Two unequal rooms joined by two doors

The hard box 0 < x < 5, 0 < y < 7 has a thin hard wall at x = 3, open for 0 < y < 1 and 3 < y < 7. Bound the lowest levels of the continuum −∇².

Bounds, including those on the lowest level's shift, are rounded outwards (lower ones down, upper ones up). Gaps, percentages and the shift come from the printed numbers.

Without the wall, the first levels are 74π²/1225 = 0.5962 and 149π²/1225 = 1.200. With the doors shut, the first is 58π²/441 = 1.298. At energy E, the mode sin qy with q = mπ/7 has κ = √(q² − E), and with unit value at the wall and zero at both ends, its slope drops there by D = κ(coth 3κ + coth 2κ).

Weinstein's method lowers the levels by relaxing ψ = 0 on the wall to the single condition ∫gψ dy = 0. Take g = 1 on (1.25, 2.75) and 6 on (2.75, 3), so that G = ∫g sin qy dy = [cos(5q/4) + 5 cos(11q/4) − 6 cos(3q)]/q. At E = 0.819:

m | κ | D | G | G²/D ≤
1 | 0.785862i | −0.78878 | 2.59135 | −8.513
2 | 0.1154i | 0.8110 | 2.1508 | 5.704
3 | 0.996887 | 2.036 | −0.449 | 0.100
4 | 1.550 | 3.107 | −1.811 | 1.056
5 | 2.0534 | 4.108 | −0.615 | 0.093
6 | 2.5362 | 5.073 | 0.939 | 0.174
7 | 3.0084 | 6.017 | 0.5594 | 0.053
8 | 3.4745 | 6.949 | −0.945 | 0.129
9 | 3.9365 | 7.873 | −1.118 | 0.159
10 | 4.396 | 8.792 | 0.427 | 0.021

The later terms add at most 0.971, for a total of at most −0.053. A negative total means that the constraint removes the one level below E, so λ₁ ≥ 0.819. From above, let ψ solve −∇²ψ = Eψ in each room. Across the doors it is piecewise linear, with 0 at the ends and 0 at 0.5, 2 at 3.5 and 3 at 5. Its transform is F = [−4 sin(3q) + 10/3 sin(7q/2) + 13/6 sin(5q)]/q². At E = 0.845:

m | κ | D | F | F²D ≤
1 | 0.802234i | −0.9147 | 5.598 | −28.66
2 | 0.1983i | 0.7666 | −4.776 | 17.49
3 | 0.9838 | 2.012 | 0.4049 | 0.33
4 | 1.542 | 3.091 | 1.262 | 4.93
5 | 2.047 | 4.095 | −0.102 | 0.05
6 | 2.531 | 5.062 | −0.304 | 0.47
7 | 3.004 | 6.008 | −0.338 | 0.69
8 | 3.4707 | 6.941 | 0.171 | 0.21
9 | 3.933 | 7.866 | 0.440 | 1.53
10 | 4.393 | 8.786 | −0.202 | 0.36

The later terms add at most 2.44, for a total of at most −0.16. This has the sign of ∫|∇ψ|² − Eψ², so λ₁ ≤ 0.845. With several functions of each kind the sums become matrices, whose negative eigenvalues count the levels. The first row below starts afresh, with a constant g on each piece of wall and a single hat function in each door, and later rows subdivide these, most finely near the wall's tips.

functions g, ψ | λ₁ | λ₂ | λ₃ | λ₄ | λ₁'s gap/shift | time
1, 2 | 0.778 to 0.890 | 1.564 to 1.592 | 1.99 to 2.13 | 2.25 to 2.90 | 24% | 0.1 s
6, 5 | 0.821 to 0.841 | 1.564 to 1.585 | 2.056 to 2.080 | 2.42 to 2.64 | 4.2% | 0.1 s
10, 12 | 0.8255 to 0.8293 | 1.565 to 1.568 | 2.061 to 2.066 | 2.433 to 2.454 | 0.81% | 0.2 s
20, 26 | 0.82666 to 0.82708 | 1.565 to 1.566 | 2.062 to 2.064 | 2.435 to 2.439 | 0.089% | 0.3 s

The shift of λ₁ from the shut room is 0.4709 to 0.4714, and the table divides by the first. That is 67% of what removing the wall would give, with 71% of it open.